Casimir bounds for a Heisenberg magnet on an infinite decorated chain of four sites per cell

Site i has spin sᵢ and spin vector Sᵢ (ħ = 1). H is the sum of h over all shifts of the site numbers by multiples of 4. Enclose the ground-state energy per cell, e₀, for
  (a) h = S₁·S₃ + 2S₁·S₅ + 2S₂·S₃ + S₂·S₄ + 2S₃·S₅, with spin 5/2 on sites 1 and 2; 1/2 on sites 3 and 4
  (b) h = S₁·S₃ + S₁·S₅ + S₂·S₃ + S₂·S₄ + S₃·S₅, with all spins 3/2
  (c) h = 2S₁·S₃ + S₁·S₅ + 3S₂·S₃ + 2S₂·S₄ + 3S₃·S₅, with all spins 1/2

(a) Giving each term its own lowest eigenvalue, e₀ ≥ −28. Larger blocks can do better, and the addition of angular momenta solves some of them. Translates of a term count as the same term.

If the spins of two groups of sites add up to p ≥ q, the scalar product of their spin vectors is at least −q(p + 1). Allowing stars (a site with some of its neighbours), write h as the sum of the left sides in
  S₅·(S₁ + S₃ + S₇ + S₉) ≥ −(5/2)·7 = −35/2
  S₂·(S₃ + S₄) ≥ −1·(7/2) = −7/2
  S₃·(S₂ + S₅) ≥ −(1/2)·6 = −3
The shared terms add up: 1·2 = 2 for S₁·S₅; 1 + 1 = 2 for S₃·S₅, S₂·S₃. So e₀ ≥ −24.

Over all pairs of a group with total spin S, Σ Sᵢ·Sⱼ = [S(S+1) − Σ sᵢ(sᵢ+1)]/2. Allowing fully connected groups, write h as the sum of the left sides in
  (1/2)S₂·S₃ ≥ −(1/2)·(1/2)·(7/2) = −7/8
  (1/2)S₅·(S₁ + S₃ + S₉) ≥ −(1/2)·(5/2)·(13/2) = −65/8
  S₂·(S₃ + S₄) ≥ −7/2
  (1/2)S₃·(S₂ + S₅) ≥ −(1/2)·(1/2)·6 = −3/2
  S₁·S₃ + S₁·S₅ + S₃·S₅ ≥ (3/4 − 2·(35/4) − 3/4)/2 = −35/4
Here 1/2 + 1 + 1/2 = 2 for S₂·S₃; (1/2)·2 + 1 = 2 for S₁·S₅; 1/2 + 1/2 + 1 = 2 for S₃·S₅. So e₀ ≥ −91/4 = −22.75.

For an upper bound, take the state, repeated every eight sites, with
  S₃ + S₄ (spin 1) and S₂ coupled to spin 3/2 up, with scalar product −7/2 and ⟨S₂ᶻ⟩ = 21/10, ⟨S₃ᶻ⟩ = ⟨S₄ᶻ⟩ = −3/10
  S₇ + S₈ (spin 1) and S₆ coupled to spin 3/2 down, with scalar product −7/2 and ⟨S₆ᶻ⟩ = −21/10, ⟨S₇ᶻ⟩ = ⟨S₈ᶻ⟩ = 3/10
  S₁ᶻ = −5/2, S₅ᶻ = 5/2
In a group of sites at its largest spin p, Sᵢ acts as sᵢ/p times the group's spin, and an inner bond gives sᵢsⱼ. The moments follow from a rule: if spins p and q are coupled to total spin S with Sᶻ = S, the first has the mean z component [S(S+1) + p(p+1) − q(q+1)]/(2S + 2). A bond between separate factors of the state gives ⟨Sᵢᶻ⟩⟨Sⱼᶻ⟩. Two cells give e₀ ≤ [(−5/2)·(−3/10) + 2·(−5/2)·(5/2) + 2·(−7/4) − 7/4 + 2·(−3/10)·(5/2) + (5/2)·(3/10) + 2·(5/2)·(−5/2) + 2·(−7/4) − 7/4 + 2·(3/10)·(−5/2)]/2 = −37/2 = −18.5.

Hence −22.75 ≤ e₀ ≤ −18.5, a gap of 23% of the trial energy's depth below the spectrum's mean (at 0).

(b) Term by term, e₀ ≥ −75/4.

Allowing stars, write h as the sum of the left sides in
  (1/2)S₂·S₄ ≥ −(1/2)·(3/2)·(5/2) = −15/8
  (1/2)S₅·(S₁ + S₃ + S₇ + S₉) ≥ −(1/2)·(3/2)·7 = −21/4
  (1/2)S₂·(S₃ + S₄) ≥ −(1/2)·(3/2)·4 = −3
  (1/2)S₃·(S₁ + S₂ + S₅) ≥ −(1/2)·(3/2)·(11/2) = −33/8
Here 1/2 + 1/2 = 1 for S₂·S₄, S₃·S₅, S₁·S₃, S₂·S₃; (1/2)·2 = 1 for S₁·S₅. So e₀ ≥ −57/4 = −14.25.

Allowing fully connected groups, write h as the sum of the left sides in
  S₂·(S₃ + S₄) ≥ −(3/2)·4 = −6
  S₁·S₃ + S₁·S₅ + S₃·S₅ ≥ (3/4 − 3·(15/4))/2 = −21/4
So e₀ ≥ −45/4 = −11.25.

For an upper bound, take the state, repeated every four sites, with
  S₃ + S₄ (spin 3) and S₁ + S₂ (spin 3) coupled to spin 0, with scalar product −12
This gives ⟨h⟩ = −3 − 3 − 3 = −9.

Hence −11.25 ≤ e₀ ≤ −9, a gap of 25% of the trial energy's depth below the spectrum's mean (at 0).

(c) Term by term, e₀ ≥ −33/4.

Allowing stars, write h as the sum of the left sides in
  S₅·S₃ ≥ −(1/2)·(3/2) = −3/4
  (1/2)S₂·S₄ ≥ −(1/2)·(1/2)·(3/2) = −3/8
  (1/2)S₅·(S₁ + S₃ + S₇ + S₉) ≥ −(1/2)·(1/2)·3 = −3/4
  (3/2)S₂·(S₃ + S₄) ≥ −(3/2)·(1/2)·2 = −3/2
  (3/2)S₃·(S₁ + S₂ + S₅) ≥ −(3/2)·(1/2)·(5/2) = −15/8
Here 1 + 1/2 + 3/2 = 3 for S₃·S₅; 1/2 + 3/2 = 2 for S₂·S₄, S₁·S₃; (1/2)·2 = 1 for S₁·S₅; 3/2 + 3/2 = 3 for S₂·S₃. So e₀ ≥ −21/4 = −5.25.

Allowing fully connected groups, write h as the sum of the left sides in
  S₅·S₃ ≥ −3/4
  2S₂·(S₃ + S₄) ≥ −2·(1/2)·2 = −2
  S₃·(S₁ + S₂ + S₅) ≥ −(1/2)·(5/2) = −5/4
  S₁·S₃ + S₁·S₅ + S₃·S₅ ≥ (3/4 − 3·(3/4))/2 = −3/4
Here 1 + 1 + 1 = 3 for S₃·S₅; 2 + 1 = 3 for S₂·S₃; 1 + 1 = 2 for S₁·S₃. So e₀ ≥ −19/4 = −4.75.

For an upper bound, take the state, repeated every four sites, with
  the singlets S₂·S₄ = S₃·S₅ = −3/4
This gives ⟨h⟩ = 2·(−3/4) + 3·(−3/4) = −15/4 = −3.75.

Hence −4.75 ≤ e₀ ≤ −3.75, a gap of 27% of the trial energy's depth below the spectrum's mean (at 0). A ring of 12 sites gives −4.240 (uncertified).